Exactly solvable pieces for the spin-1 Heisenberg model on the doubled body-centred cubic lattice, J = (1/3, 1)

Spins 1 sit on the infinite doubled body-centred cubic lattice (two copies, or layers, joined site by site). Its 3D cell has two sites (A1, A2), and A1(1,0,0) is A1 shifted by (1,0,0) cells. Each cell's nine bonds form two symmetry classes:
class 1, J₁ = 1/3: A1–A1(1,0,0), A1–A1(0,1,0), A1–A1(0,0,1), A1–A1(1,1,1), A2–A2(1,0,0), A2–A2(0,1,0), A2–A2(0,0,1), A2–A2(1,1,1) (in a layer, making separate nets)
class 2, J₂ = 1: A1–A2 (rungs, making dimers)
H = Σ J Sᵢ·Sⱼ counts each bond once, with ħ = 1. Bound the ground-state energy per site, e.

Decimal bounds are rounded outwards (lower ones down, upper ones up). Gaps and percentages come from the printed numbers.

Let cₖ be the mean of ⟨S·S⟩ over class k. The classes have 4 and 1/2 bonds per site, so e = (4/3)c₁ + (1/2)c₂. An operator inequality on a small piece, averaged over its symmetry copies, constrains c₁ and c₂ in any state. Minimizing e under such constraints gives a lower bound. A piece's sites are numbered as listed, and a sum of spins shares its letter with its quantum number.

Single bonds allow −2 ≤ c₁, c₂ ≤ 1, so e ≥ −11/3, with the optimum c = (−2, −2).

Stars.
(a) On the three-arm star {A1, A2, A1(1,0,0), A1(−1,0,0)}, K = S₂+S₃+S₄ and T = S₁+K give S₁·K = (1/2)T(T+1) − (1/2)K(K+1) − 1, with minimum −4 at (K, T) = (3, 2) (next −3 at (2, 1), then −2 at (1, 0)). Its bonds 1–3, 1–4 (class 1) and 1–2 (class 2) give 2c₁ + c₂ ≥ −4, which the last optimum's −6 violates.
(b) On the four-arm star {A1, A2, A1(1,0,0), A1(−1,0,0), A1(0,1,0)}, K = S₂+S₃+S₄+S₅ and T = S₁+K give S₁·K = (1/2)T(T+1) − (1/2)K(K+1) − 1, with minimum −5 at (K, T) = (4, 3) (next −4 at (3, 2), then −3 at (2, 1)). Its bonds 1–3, 1–4, 1–5 (class 1) and 1–2 (class 2) give 3c₁ + c₂ ≥ −5, which the last optimum's −8 violates.
By (a) and (b), e = (1/6)(2c₁ + c₂) + (1/3)(3c₁ + c₂) ≥ −2/3 − 5/3 = −7/3, now at c = (−1, −2).

Complete multipartite pieces.
(c) On the square {A1, A2(1,0,0), A2, A1(1,0,0)} (opposite corners first), K = S₁+S₂, L = S₃+S₄ and T = K+L give K·L = (1/2)T(T+1) − (1/2)L(L+1) − (1/2)K(K+1), with minimum −6 at (K, L, T) = (2, 2, 0) (next −5 at (2, 2, 1)). Its bonds 1–4, 2–3 (class 1) and 1–3, 2–4 (class 2) give 2c₁ + 2c₂ ≥ −6, which the last optimum's −6 just meets.
They gain nothing, as c = (−1, −2) still satisfies both inequalities kept for these pieces. The other is 8c₁ ≥ −10, from equal weights on the complete bipartite graph of 2 + 4 sites {A1, A1(1,1,0), A1(1,0,0), A1(0,1,0), A1(0,0,−1), A1(1,1,1)}.

Trial states give upper bounds.
Put A2 down and A1 up, reversing with each step along the first, second or third axis. Then 8 of 8 and 1 of 1 bonds are antiparallel, so c = (−1, −1) and e ≤ −11/6 < −1.8333.
On each antiparallel bond, with i up and j down, now apply exp(−2iθ SˣᵢSʸⱼ), and write s = sin θ, u = cos θ. These gates commute, and a partner of spin S shortens a site's mean spin by u^(2S). Summing 2S over a site's partners gives m = 18. With g = uᵐ⁻¹, a gated bond's ⟨S·S⟩ is multiplied by gᵢgⱼ + s(gᵢ + gⱼ):
  c₁ = −u³⁴ − 2su¹⁷
  c₂ = −u³⁴ − 2su¹⁷
At s = 0.06, c ≈ (−1.0569, −1.0569) and e ≤ −1.9376.

Each row keeps the pieces above it, except in the last column. Gaps run from the exact fractions above to the −1.9376 of the gated state, relative to its magnitude.
pieces added | inequalities kept for these pieces (the strongest for each left side) | e ≥ | gap | e ≥ from these and single bonds
single bonds | 4 | −3.6667 | 89% | −3.6667
stars | 5 | −2.3334 | 20% | −2.3334
complete multipartite pieces | 2 | −2.3334 | 20% | −2.5417
The last column also rests on:
  for complete multipartite pieces, e = (1/4)(2c₁ + 2c₂) + (5/48)(8c₁) ≥ −3/2 − 25/24 = −61/24
Of the inequalities kept in all rows together, three aren't printed above, as no bound in the table needs them.

So −2.3334 ≤ e ≤ −1.9376. The gated state leaves slack 0.8293 in (a) and 0.7724 in (b). Multiplied by 1/6 and 1/3, that is 35% and 65% of the gap of 0.3958. With e ≤ −1.9376, single bonds and the lettered inequalities force c₁ ≤ −0.703.

Varying J₁ alone also uses:
  8c₁ ≥ −9, from equal weights on the eight-arm star {A1, A1(1,0,0), A1(−1,0,0), A1(0,1,0), A1(0,−1,0), A1(0,0,1), A1(0,0,−1), A1(1,1,1), A1(−1,−1,−1)}
  8c₁ + c₂ ≥ −10, from equal weights on the nine-arm star {A1, A2, A1(1,0,0), A1(−1,0,0), A1(0,1,0), A1(0,−1,0), A1(0,0,1), A1(0,0,−1), A1(1,1,1), A1(−1,−1,−1)}
The bound is then a broken line:
J₁ | optimal c | e ≥
0 to 1 | (−1, −2) | −1 − 4J₁
1 to 2 | (−9/8, −1) | −1/2 − (9/2)J₁